A sum of squares for free fermions on an open chain of four sites

The c are fermion operators, and n = c†c. There are N particles. Enclose the lowest eigenvalue E₀ of
  (a) H = −3n₂ − 3n₃ − (c†₁c₂ + 2c†₂c₃ + c†₃c₄ + h.c.); N = 2
  (b) H = −(3c†₁c₂ + 3c†₂c₃ + c†₃c₄ + h.c.); N = 2

Bounds are rounded outwards (lower ones down, upper ones up). Unless stated otherwise, percentages come from the rounded numbers as printed.

(a) The aim is to write the energy as a constant plus squares A†A, whose means cannot be negative. H is unchanged by complex conjugation and the site permutation (1 4)(2 3). Average the ground state over the group that these generate, and write ≃ between operators that then have equal means. Then H ≃ −6n₂ − 4c†₁c₂ − 4c†₂c₃. Take
  A₁ = 10c₁ − 5c₂ + 2c₃
    A₁†A₁ = 100n₁ + 25n₂ + 4n₃ − (50c†₁c₂ − 20c†₁c₃ + 10c†₂c₃ + h.c.) ≃ 100n₁ + 29n₂ − 100c†₁c₂ + 40c†₁c₃ − 20c†₂c₃
  A₂ = c†₁ + 4c†₂ + 2c†₃
    A₂†A₂ = 21 − n₁ − 16n₂ − 4n₃ − (4c†₁c₂ + 2c†₁c₃ + 8c†₂c₃ + h.c.) ≃ 21 − n₁ − 20n₂ − 8c†₁c₂ − 4c†₁c₃ − 16c†₂c₃
  (Σn − 2) ≃ −2 + 2n₁ + 2n₂, whose mean is 0
Let W = 2A₁†A₁ + 20A₂†A₂ − 99(Σn − 2), and compare it with the energy term by term:
operator | coefficient in W | in 90H
c†₁c₂ | 2·(−100) + 20·(−8) = −360 | −360
c†₂c₃ | 2·(−20) + 20·(−16) = −360 | −360
n₂ | 2·29 + 20·(−20) − 99·2 = −540 | −540
n₁ | 2·100 + 20·(−1) − 99·2 = −18 | 0
c†₁c₃ | 2·40 + 20·(−4) = 0 | 0
1 | 20·21 − 99·(−2) = 618 | 0
So 90H ≃ W − 618 + 18n₁. As ⟨W⟩ ≥ 0 and products of n's have means in [0, 1] and the other terms in [−½, ½], E₀ ≥ −103/15 ≥ −6.8667.

For an upper bound, fill the orthogonal orbitals (0, 2, 3, 1) and (1, 2, −1, −1). Then γᵢⱼ = ⟨c†ᵢcⱼ⟩ is the sum of vᵢvⱼ/|v|² over the orbitals v, so γ₁₁ = γ₂₃ = 1/7, γ₂₂ = 6/7, γ₃₃ = 11/14, γ₄₄ = 3/14, γ₁₂ = 2/7, γ₃₄ = 5/14. This gives −2·(2/7) − 4·(1/7) − 2·(5/14) = −13/7 from the hopping and −3·(6/7) − 3·(11/14) = −69/14 from the site terms. So ⟨H⟩ = −95/14 ≤ −6.7857.

Hence −6.8667 ≤ E₀ ≤ −6.7857, a gap of 4.4% of the energy that the trial state gains by hopping (1.857). Numerically (uncertified) E₀ ≈ −6.8106, so the lower bound has 69% of the slack. Of the unrounded lower bound's slack in the ground state, in shares rounded to add up, the squares in turn hold 32%, 12%, and the leftover terms 56%.

(b) H is unchanged by complex conjugation. Average the ground state over the group that this generates, and write ≃ between operators that then have equal means. Then H ≃ −6c†₁c₂ − 6c†₂c₃ − 2c†₃c₄. Take
  A₁ = 4c₁ − 5c₃ + 7c₄
    A₁†A₁ = 16n₁ + 25n₃ + 49n₄ − (20c†₁c₃ − 28c†₁c₄ + 35c†₃c₄ + h.c.) ≃ 16n₁ + 25n₃ + 49n₄ − 40c†₁c₃ + 56c†₁c₄ − 70c†₃c₄
  A₂ = 7c₁ − 9c₂ + 7c₃ − c₄
    A₂†A₂ = 49n₁ + 81n₂ + 49n₃ + n₄ − (63c†₁c₂ − 49c†₁c₃ + 7c†₁c₄ + 63c†₂c₃ − 9c†₂c₄ + 7c†₃c₄ + h.c.) ≃ 49n₁ + 81n₂ + 49n₃ + n₄ − 126c†₁c₂ + 98c†₁c₃ − 14c†₁c₄ − 126c†₂c₃ + 18c†₂c₄ − 14c†₃c₄
  A₃ = 5c†₁ + 6c†₂ + 5c†₃ + c†₄
    A₃†A₃ = 87 − 25n₁ − 36n₂ − 25n₃ − n₄ − (30c†₁c₂ + 25c†₁c₃ + 5c†₁c₄ + 30c†₂c₃ + 6c†₂c₄ + 5c†₃c₄ + h.c.) ≃ 87 − 25n₁ − 36n₂ − 25n₃ − n₄ − 60c†₁c₂ − 50c†₁c₃ − 10c†₁c₄ − 60c†₂c₃ − 12c†₂c₄ − 10c†₃c₄
  (Σn − 2) = −2 + n₁ + n₂ + n₃ + n₄, whose mean is 0
Let W = A₁†A₁ + 2A₂†A₂ + 3A₃†A₃ − 48(Σn − 2):
operator | in W | in 72H
c†₁c₂ | 2·(−126) + 3·(−60) = −432 | −432
c†₂c₃ | 2·(−126) + 3·(−60) = −432 | −432
c†₃c₄ | −70 + 2·(−14) + 3·(−10) = −128 | −144
n₁ | 16 + 2·49 + 3·(−25) − 48 = −9 | 0
c†₁c₃ | −40 + 2·98 + 3·(−50) = 6 | 0
c†₁c₄ | 56 + 2·(−14) + 3·(−10) = −2 | 0
n₃ | 25 + 2·49 + 3·(−25) − 48 = 0 | 0
n₄ | 49 + 2 + 3·(−1) − 48 = 0 | 0
n₂ | 2·81 + 3·(−36) − 48 = 6 | 0
c†₂c₄ | 2·18 + 3·(−12) = 0 | 0
1 | 3·87 − 48·(−2) = 357 | 0
So 72H ≃ W − 357 + 9n₁ − 6n₂ − 6c†₁c₃ + 2c†₁c₄ − 16c†₃c₄. Thus E₀ ≥ (−357 − 6 − 3 − 1 − 8)/72 = −125/24 ≥ −5.2084.

For an upper bound, take the state (unnormalized; a ket lists its sites' occupations, and its own creation operators stand in the order of those sites):
  3|1100⟩ + 5|1010⟩ + 4|1001⟩ + 4|0110⟩ + 5|0101⟩ + 3|0011⟩ on sites 1, 2, 3 and 4, with ⟨c†₁c₂⟩ = ⟨c†₃c₄⟩ = 2/5, ⟨c†₂c₃⟩ = 3/10
This gives −8·(2/5) − 6·(3/10) = −5 from the hopping. So ⟨H⟩ = −5.

Hence −5.2084 ≤ E₀ ≤ −5, a gap of 4.2% of the energy that the trial state gains by hopping (5). Numerically E₀ ≈ −5.0000, so the lower bound has all of the slack. The squares hold 1%, 5%, 10%, and the leftover terms 84%.